The saturation field of the periodic Anderson model on the zigzag ladder

Spin-½ electrons move on an infinite one-dimensional lattice. Each site i also has a second orbital, labelled i′. The bonds are of two types:
  α (first neighbours): j–(j+1), with t = 1
  β (second neighbours): j–(j+2), with t = −1
Each site has four bonds.

  H = −Σ_bonds t T_ij + Σ_sites [U₂ d_i′ + ε′ n_i′ − v T_ii′],

with T_ij = Σ_σ (c†_iσ c_jσ + h.c.), n_i = n_i↑ + n_i↓ and d_i = n_i↑ n_i↓. Here U₂ = 6, ε′ = −1.5 and v = 2. There are n = 2 electrons per site. A field adds −ω times the total Sᶻ. What is the least ω = ω_c at which the state with all spins up is a ground state?

Bounds are rounded outwards (lower ones down, upper ones up), and Lanczos's values of Δ up. Percentages come from the printed bounds.

A lower bound on ω_c. The polarized state cannot hop, and is an eigenstate of H with energy −1.5 per site. If one flipped spin changes H by Δ, a dilute gas of them wins for ω < −Δ. Apply 3 S⁻_i − S⁻_i′, summed over the cells R with phase exp(ikR) at k = π. Lanczos's recursion from this state has the diagonal elements 0, 1.92, 36241/19575, ≈2.6922, ≈0.91098 and squared couplings 20, 15.0336, ≈9.7412, ≈19.535. Numbers marked ≈ are rounded from exact fractions, which the later steps use. Two vectors give Δ = 0.96 − √(0.9216 + 20) ≤ −3.6140, and further ones −4.6690, −4.9044 and −5.1100.
A larger basis has every configuration, up to translation, that H reaches in a few steps from a flip within one site. With 160 of them, the lowest Δ is about −3.259 at k = 0, −4.334 at π/6, −6.229 at π/3, −7.281 at π/2, −7.408 at 7π/12, −7.272 at 2π/3, −6.357 at 5π/6 and −5.410 at π. At k = 7π/12, the best of 13 values scanned, the proved bounds are:
steps | configurations | ω_c is at least
1 | 16 | 5.7931
2 | 32 | 6.7746
3 | 48 | 7.0912
4 | 64 | 7.2290
6 | 96 | 7.3424
9 | 144 | 7.3992
12 | 192 | 7.4205
The flip can also fall apart. A hole at k = π changes H by at most −4.6503, and a distant down electron at k = 5π/12 by at most −2.7977, so ω_c ≥ 7.448, which is better.

An upper bound. Spread the terms of one cell of H − ωSᶻ − μ Σ (n_i + n_i′) over equivalent places in a cluster operator h, or in several (I, II, …). The whole is then a positive sum of symmetric copies of these, so if all spins up is lowest in each, it is an exact ground state. The table has the least ω for which this was proved, with each type of term's total shared equally and with the shares optimized. In equal sharing, each of several clusters counts once for every symmetric copy that it has per cell.
row | sites | bonds | equal weights | optimized | excess over 7.448 | seconds
(a) | 0 1; 0 2 | 1α; 1β | 9.121 | 9.121 | 22% | 0.1
(b) | 0 1 2 | 2α 1β | 8.263 | 7.474 | 0.35% | 0.4
(c) | 0 1 2 3 | 3α 2β | 7.975 | 7.468 | 0.27% | 14

Row (a), with sites numbered from 1 as listed, has bonds α 12 in I and β 12 in II. At ω = 9.13 and μ = 0.092, take
  h on I = −(T_11′ + T_22′)/2 − T_12 + 3(d_1′ + d_2′)/2 − 0.796(n_1′ + n_2′)/2 − 0.046(n_1 + n_2)/2 − 4.565(Sᶻ_1 + Sᶻ_2)/2 − 4.565(Sᶻ_1′ + Sᶻ_2′)/2.
  h on II = −(T_11′ + T_22′)/2 + T_12 + 3(d_1′ + d_2′)/2 − 0.796(n_1′ + n_2′)/2 − 0.046(n_1 + n_2)/2 − 4.565(Sᶻ_1 + Sᶻ_2)/2 − 4.565(Sᶻ_1′ + Sᶻ_2′)/2.
All spins up has −5.407 and −5.407. With Sᶻ lower by ½, 1, 3/2, … the lowest levels exceed that by about 0.002, 0.002, 1.20, 2.16, 3.48, 4.57, 6.85, 9.13 on I; 0.002, 0.002, 1.20, 2.16, 3.48, 4.57, 6.85, 9.13 on II. So ω_c ≤ 9.13. The table's 9.121 has a separate certificate, not shown, with less rounded coefficients.

Row (b) has bonds α 12 23, β 13. At ω = 7.48 and μ = 0.914, take
  h = −1.313(T_11′ + T_33′)/2 − 0.687 T_22′ − (T_12 + T_23)/2 + T_13 + 3.95(d_1′ + d_3′)/2 + 2.05 d_2′ − 1.59(n_1′ + n_3′)/2 − 0.824 n_2′ − 0.525(n_1 + n_3)/2 − 0.389 n_2 − 5.807(Sᶻ_1 + Sᶻ_3)/2 − 1.673 Sᶻ_2 − 4.903(Sᶻ_1′ + Sᶻ_3′)/2 − 2.577 Sᶻ_2′.
All spins up has −10.808. The levels exceed that by about 0.001, 0.002, 0.003, 1.10, 2.29, 3.35, 4.71, 6.13, 7.48, 9.45, 12.09, 14.96. So ω_c ≤ 7.48. The table's 7.474 has a separate certificate.

Row (c) is best, and equal weights reach only 7.975. Result: 7.448 ≤ ω_c ≤ 7.468. So no larger complex can lie more than 0.02 per flip below the best of the trial states. The upper bound comes from row (c), by a separate certificate that is not shown.